Three gravitating masses, 1, 6 and 12

In the 3D continuum (ħ = 1), three particles with masses 1, 6 and 12 have
H = p₁²/2 + p₂²/12 + p₃²/24 − 6/r₁₂ − 12/r₁₃ − 72/r₂₃.
E is the bottom of the spectrum at zero total momentum.

Final and intermediate bounds are rounded outwards (lower ones down, upper ones up), with their coefficients rounded in the safe direction and the minima after the result to the nearest. Gaps come from the printed bounds.

1. Pairs. If the momentum k is conjugate to a separation r, then ak² − g/r is a hydrogen atom, so at least −g²/(4a). A sum of such terms is at least the sum of their minima. If each particle splits its kinetic energy equally among its pairs, they get a = 7/24, 13/48, 1/16, and E ≥ −(36/(7/24) + 144/(13/48) + 5184/(1/16))/4 ≥ −20900.

2. Pairs at zero total momentum. Each of these momenta is conjugate to its pair's separation, and is squared using p₁ + p₂ + p₃ = 0:
k₁₂ = p₁, k₁₂² = p₁²
k₁₃ = 1.01p₁ + p₃/100, k₁₃² = 1.01p₁² + 0.0101p₂² − p₃²/100
k₂₃ = 0.64p₂ − 0.36p₃, k₂₃² = −0.2304p₁² + 0.64p₂² + 0.36p₃²
The kinetic energy is at least 0.191k₁₂² + 0.334k₁₃² + 0.124k₂₃², term by term:
p₁²: 0.191 + 1.01·0.334 − 0.2304·0.124 ≤ 1/2
p₂²: 0.0101·0.334 + 0.64·0.124 ≤ 1/12
p₃²: −0.01·0.334 + 0.36·0.124 ≤ 1/24
So E ≥ −(36/0.191 + 144/0.334 + 5184/0.124)/4 ≥ −10607.

3. Local energy. The positive ψ = exp(−36r₁₂/7 − 144r₁₃/13 − 288r₂₃) cancels every 1/r, and by Barta's inequality E is at least the least value of
Hψ/ψ = −108/7 − 864/13 − 10368 − (5184/91)·cos θ₁ − (1728/7)·cos θ₂ − (3456/13)·cos θ₃,
where θᵢ is the triangle's angle at i. With unit vectors eᵢ along the opposite sides, taken round the triangle, Σ wᵢ cos θᵢ = w₁w₂w₃(Σ 1/wᵢ² − |Σ eᵢ/wᵢ|²)/2. Here that vector's length is at least 91/5184 − 13/3456 − 7/1728 ≥ 0, so the cosine terms are largest on a line with particle 1 in the middle, where they give 3456/13 + 1728/7 − 5184/91 = 41472/91. So E ≥ −10906.

4. A trial state. Any state's mean energy bounds E from above. Put r₁₂ = x + y, r₁₃ = x + z, r₂₃ = y + z, with volume r₁₂r₁₃r₂₃ dx dy dz. For the weight exp(−αx − βy − γz), let Π = αβγ. In units of 1/Π³, the overlap (the integral of 1) is 2(α + β + γ)(αβ + αγ + βγ) − 4Π, and the integral of 1/r₁₂ is 2α²β² + (α + β + γ)Π. By parts, ψ = e^(−F) has ⟨p²⟩ = ⟨∇²F⟩/2. Take ψ = exp(−r₁₃/2 − 15r₂₃/2).
ψ² has (α, β, γ) = (1, 15, 16), Π = 240 and overlap 2·32·271 − 4·240 = 16384. 1/r₁₂ gives 2·15² + 7680 = 8130, 1/r₁₃ gives 2·16² + 7680 = 8192 and 1/r₂₃ gives 2·240² + 7680 = 122880.
Then p₁² gives (1/2)·8192 = 4096, p₂² gives (15/2)·122880 = 921600 and p₃² gives (1/2)·8192 + (15/2)·122880 = 925696. The kinetic energy is (1/2)·4096 + (1/12)·921600 + (1/24)·925696 = 352256/3 and the net attraction is 6·8130 + 12·8192 + 72·122880 = 8994444.
Multiplying the exponents by λ gives ⟨H⟩ ≤ 7.16667λ² − 548.977λ. At λ ≈ 38.30, E ≤ −548.977²/(4·7.16667) ≤ −10513.

Result: −10607 ≤ E ≤ −10513. Relative to the trial state's total binding, 10513, the gaps are 98.8% (equal shares), 0.89% (tuned shares) and 3.7% (local energy). A large basis gives −10521 (uncertified), 86 above the lower bound and 8 below the upper.

Since ⟨k²⟩ ≥ ⟨1/r⟩², step 2 also shows that the true ground state has Σ a(⟨1/r⟩ − g/(2a))² ≤ 10607 − 10513 = 94. Hence
⟨1/r₁₂⟩ lies within √(94/0.191) of 6/(2·0.191), so below 37.9; the trial state has 19.0.
⟨1/r₁₃⟩ lies within √(94/0.334) of 12/(2·0.334), so between 1.1 and 34.8; the trial state has 19.2.
⟨1/r₂₃⟩ lies within √(94/0.124) of 72/(2·0.124), so between 262 and 318; the trial state has 287.

Second case. Three particles with masses 1, 6 and 12 have
H = p₁²/2 + p₂²/12 + p₃²/24 − 1/r₁₂ − 1/r₁₃ − 1/r₂₃.

1. Pairs. If each particle splits its kinetic energy equally among its pairs, they get a = 7/24, 13/48, 1/16, and E ≥ −(1/(7/24) + 1/(13/48) + 1/(1/16))/4 = −526/91 ≥ −5.781.

2. Pairs at zero total momentum.
k₁₂ = 0.9p₁ − p₂/10, k₁₂² = 0.9p₁² + p₂²/10 − 0.09p₃²
k₁₃ = 0.93p₁ − 0.07p₃, k₁₃² = 0.93p₁² − 0.0651p₂² + 0.07p₃²
k₂₃ = 0.6p₂ − 0.4p₃, k₂₃² = −0.24p₁² + 0.6p₂² + 0.4p₃²
The kinetic energy is at least 0.293k₁₂² + 0.285k₁₃² + 0.12k₂₃², term by term:
p₁²: 0.9·0.293 + 0.93·0.285 − 0.24·0.12 ≤ 1/2
p₂²: 0.1·0.293 − 0.0651·0.285 + 0.6·0.12 ≤ 1/12
p₃²: −0.09·0.293 + 0.07·0.285 + 0.4·0.12 ≤ 1/24
So E ≥ −(1/0.293 + 1/0.285 + 1/0.12)/4 ≥ −3.814.

3. Local energy. The positive ψ = exp(−6r₁₂/7 − 12r₁₃/13 − 4r₂₃) cancels every 1/r, and by Barta's inequality E is at least the least value of
Hψ/ψ = −3/7 − 6/13 − 2 − (72/91)·cos θ₁ − (4/7)·cos θ₂ − (4/13)·cos θ₃,
where θᵢ is the triangle's angle at i. With unit vectors eᵢ along the opposite sides, taken round the triangle, Σ wᵢ cos θᵢ = w₁w₂w₃(Σ 1/wᵢ² − |Σ eᵢ/wᵢ|²)/2. Here that vector's length is at least 13/4 − 91/72 − 7/4 ≥ 0, so the cosine terms are largest on a line with particle 3 in the middle, where they give 72/91 + 4/7 − 4/13 = 96/91. So E ≥ −3.946.

4. A trial state. Take ψ = exp(−r₁₂ − 3r₁₃/2 − 11r₂₃/2).
ψ² has (α, β, γ) = (5, 13, 14), Π = 910 and overlap 2·32·317 − 4·910 = 16648. 1/r₁₂ gives 2·65² + 29120 = 37570, 1/r₁₃ gives 2·70² + 29120 = 38920 and 1/r₂₃ gives 2·182² + 29120 = 95368.
Then p₁² gives 37570 + (3/2)·38920 = 95950, p₂² gives 37570 + (11/2)·95368 = 562094 and p₃² gives (3/2)·38920 + (11/2)·95368 = 582904. The kinetic energy is (1/2)·95950 + (1/12)·562094 + (1/24)·582904 = 714623/6 and the net attraction is 37570 + 38920 + 95368 = 171858.
Multiplying the exponents by λ gives ⟨H⟩ ≤ 7.1543λ² − 10.323λ. At λ ≈ 0.7215, E ≤ −10.323²/(4·7.1543) ≤ −3.723.

Result: −3.814 ≤ E ≤ −3.723. Relative to the trial state's total binding, 3.723, the gaps are 55.3% (equal shares), 2.4% (tuned shares) and 6.0% (local energy). A large basis gives −3.727 (uncertified).

In the trial state at λ = 0.7215, ⟨p₁²⟩ ≈ 3.0002, ⟨p₂²⟩ ≈ 17.576 and ⟨p₃²⟩ ≈ 18.227. The pair terms of step 2 then average:
12: 0.293·2.8174 − 1.6282 ≈ −0.803, against the minimum −0.853
13: 0.285·2.9219 − 1.6867 ≈ −0.854, against the minimum −0.877
23: 0.12·17.116 − 4.1331 ≈ −2.079, against the minimum −2.083